Slowest relaxation of a stirred mixture of 4 species

N particles react by
2A ⇌ 2B, k = 1 forward, 1 back
A + B ⇌ 2B, k = 1 forward, 1 back
A + C ⇌ A + D, k = 3 forward, 1 back
A + D ⇌ B + C, k = 1 forward, 3 back
B + C ⇌ B + D, k = 3 forward, 1 back
2C ⇌ C + D, k = 3 forward, 1 back
at rates k·nn′/N, or k·n(n − 1)/N for like reactants. Bound the master equation's least nonzero decay rate Δ, over all compositions, as N → ∞.

All bounds are rounded outwards (lower ones down, upper ones up). The percentage width comes from the printed bounds.

Write dp/dt = −Hp/N. Detailed balance holds at A:B:C:D = 1:1:1:3, so H is similar to a sum of positive terms hᵢⱼ, one for each pair of particles. It conserves n(C) + n(D). Two particles: H = [[2,0,−2], [0,1,−2], [−2,−1,4]] on AA,AB,BB; H = [[3,−1,0,0], [−3,2,−3,0], [0,−1,6,−1], [0,0,−3,1]] on AC,AD,BC,BD; H = [[6,−1], [−6,1]] on CC,CD; and H = 0 on any other pair. So a pair term has norm at most 7.163.

Upper bounds. The fractions obey a′ = −2a² − ab − ad + 3b² + 3bc, b′ = 2a² + ab + ad − 3b² − 3bc, c′ = −3ac + 2ad − 6bc + bd − 3c² + cd, d′ = 3ac − 2ad + 6bc − bd + 3c² − cd. Near an equilibrium, linear observables are eigenfunctions up to an error of order 1/√N, so each nonzero eigenvalue x of the linearized dynamics is at least Δ. Among the species present, its matrix is minus the Jacobian. For absent species it is instead minus the rate matrix of one such particle in that background, which counts as lost when a reaction leaves two of them. A search for equilibria with low x gave these examples. By composition A:B:C:D,
0:0:0:1 has [[2,0,0,0], [0,1,0,0], [0,0,1,0], [0,0,0,0]], x(x − 1)²(x − 2) = 0, so Δ ≤ 1.
1:1:0:0 has [[5,−5,0,0], [−5,5,0,0], [0,0,9,−3], [0,0,−9,3]]/2, x²(x − 5)(x − 6) = 0, so Δ ≤ 5.
0:0:1:3 has [[3,−3,0,0], [−3,3,0,0], [0,0,3,−1], [0,0,−3,1]]/4, x²(x − 1)(2x − 3) = 0, so Δ ≤ 1.
1:1:6:18 has [[23,−23,−3,1], [−23,23,3,−1], [−18,18,27,−9], [18,−18,−27,9]]/26, x²(13x − 14)(13x − 27) = 0, so Δ ≤ 14/13.
1:1:1:3 has [[8,−8,−3,1], [−8,8,3,−1], [−3,3,12,−4], [3,−3,−12,4]]/6, x²(9x² − 48x + 58) = 0, so Δ ≤ (8 − √6)/3 ≤ 1.851.
1:1:2:6 has [[11,−11,−3,1], [−11,11,3,−1], [−6,6,15,−5], [6,−6,−15,5]]/10, x²(5x − 7)(5x − 14) = 0, so Δ ≤ 7/5.

Lower bounds. H² sums products of pair terms that coincide (≥ 0), share one particle (T) or are disjoint (R ≥ 0). If T + tR ≥ κH for n particles and some fixed t, averaging over the n-subsets of N particles gives T + tR(n − 3)/(N − 3) ≥ κH(N − 2)/(n − 2). For large N the left side is at most H², so Δ ≥ κ/(n − 2). For n = 3, κ is the least generalized eigenvalue away from the zero mode. On the classes of connected states on which H acts:
AAA,AAB,ABB,BBB: H = [[6,0,−2,0], [0,4,−2,−6], [−6,−2,6,−6], [0,−2,−2,12]], T = [[24,0,−12,12], [0,18,−2,−48], [−36,−2,36,−66], [12,−16,−22,102]], 3κ³ − 48κ² + 225κ − 320 = 0, κ = 2.818
AAC,AAD,ABC,ABD,BBC,BBD: H = [[8,−2,0,0,−2,0], [−6,6,−3,0,0,−2], [0,−2,10,−2,−2,0], [0,0,−6,4,−6,−2], [−2,0,−1,−1,16,−2], [0,−2,0,−1,−6,6]], T = [[48,−18,3,2,−36,8], [−54,30,−24,3,30,−12], [6,−16,63,−14,−36,12], [12,6,−42,19,−48,−4], [−36,10,−18,−8,174,−28], [24,−12,18,−2,−84,24]], 374κ⁵ − 9929κ⁴ + 91962κ³ − 362256κ² + 571395κ − 287244 = 0, κ = 0.9531
ACC,ACD,ADD,BCC,BCD,BDD: H = [[12,−2,0,0,0,0], [−12,6,−2,−6,0,0], [0,−3,4,0,−3,0], [0,−1,0,18,−2,0], [0,0,−2,−12,8,−2], [0,0,0,0,−3,2]], T = [[102,−24,4,6,0,0], [−144,43,−10,−96,12,0], [36,−15,8,54,−12,0], [6,−16,6,228,−38,4], [0,12,−8,−228,47,−6], [0,0,0,36,−9,2]], 26κ⁵ − 667κ⁴ + 5018κ³ − 10726κ² + 7289κ − 532 = 0, κ = 0.08266
CCC,CCD,CDD: H = [[18,−2,0], [−18,8,−2], [0,−6,2]], T = [[234,−38,4], [−342,56,−6], [108,−18,2]], κ² − 14κ + 1 = 0, κ = 7 − 4√3
So Δ ≥ 0.0717.
For n = 4, t = 1, κ is the least generalized eigenvalue away from the zero mode. On the classes of connected states on which H acts:
AAAA,AAAB,AABB,ABBB,BBBB: H = [[12,0,−2,0,0], [0,9,−2,−6,0], [−12,−3,10,−6,−12], [0,−6,−4,15,−12], [0,0,−2,−3,24]], T + R = [[120,0,−32,12,24], [0,90,−12,−96,96], [−192,−18,136,−72,−264], [48,−96,−48,246,−360], [24,24,−44,−90,504]], 19κ⁴ − 1010κ³ + 18792κ² − 145512κ + 399056 = 0, κ = 7.104
the 8 states connected to AAAC: κ = 4.794
the 9 states connected to AACC: κ = 1.893
the 8 states connected to ACCC: κ = 0.2537
CCCC,CCCD,CCDD,CDDD: H = [[36,−3,0,0], [−36,21,−4,0], [0,−18,10,−3], [0,0,−6,3]], T + R = [[1152,−150,12,0], [−1800,474,−96,12], [648,−432,120,−18], [0,108,−36,6]], (κ − 14)(κ² − 35κ + 6) = 0, κ = (35 − √1201)/2
So Δ ≥ 0.0861.

Lower bounds on Δ as n grows. Knabe's version uses only the n-particle gap ε and the pair term's norm, and the other columns are κ/(n − 2):
n | largest matrix | gap ε of H ≥ | Knabe (ε − 7.163)/(n − 2) | t = 0 | t = 1 | t = 100 | seconds
3 | 6 | 1.613 | none | 0.0717 | 0.0717 | 0.0717 | 0.04
4 | 9 | 2.337 | none | 0.0717 | 0.0861 | 0.140 | 0.06
5 | 12 | 3.022 | none | 0.0717 | 0.100 | 0.207 | 0.06
7 | 20 | 4.322 | none | 0.0717 | 0.129 | 0.335 | 0.09
10 | 36 | 6.226 | none | 0.0717 | 0.171 | 0.505 | 0.1
15 | 72 | 9.575 | 0.185 | 0.0717 | 0.242 | 0.718 | 0.3
25 | 182 | 15.74 | 0.372 | 0.0717 | 0.380 | 0.920 | 2

So 0.920 ≤ Δ ≤ 1, a width of 8.0% of the upper bound. A worst state (uncertified) at n = 25, t = 100 has mean composition ≈0:≈0:14:86%, against 0:0:25:75% for the nearest tied best equilibrium above.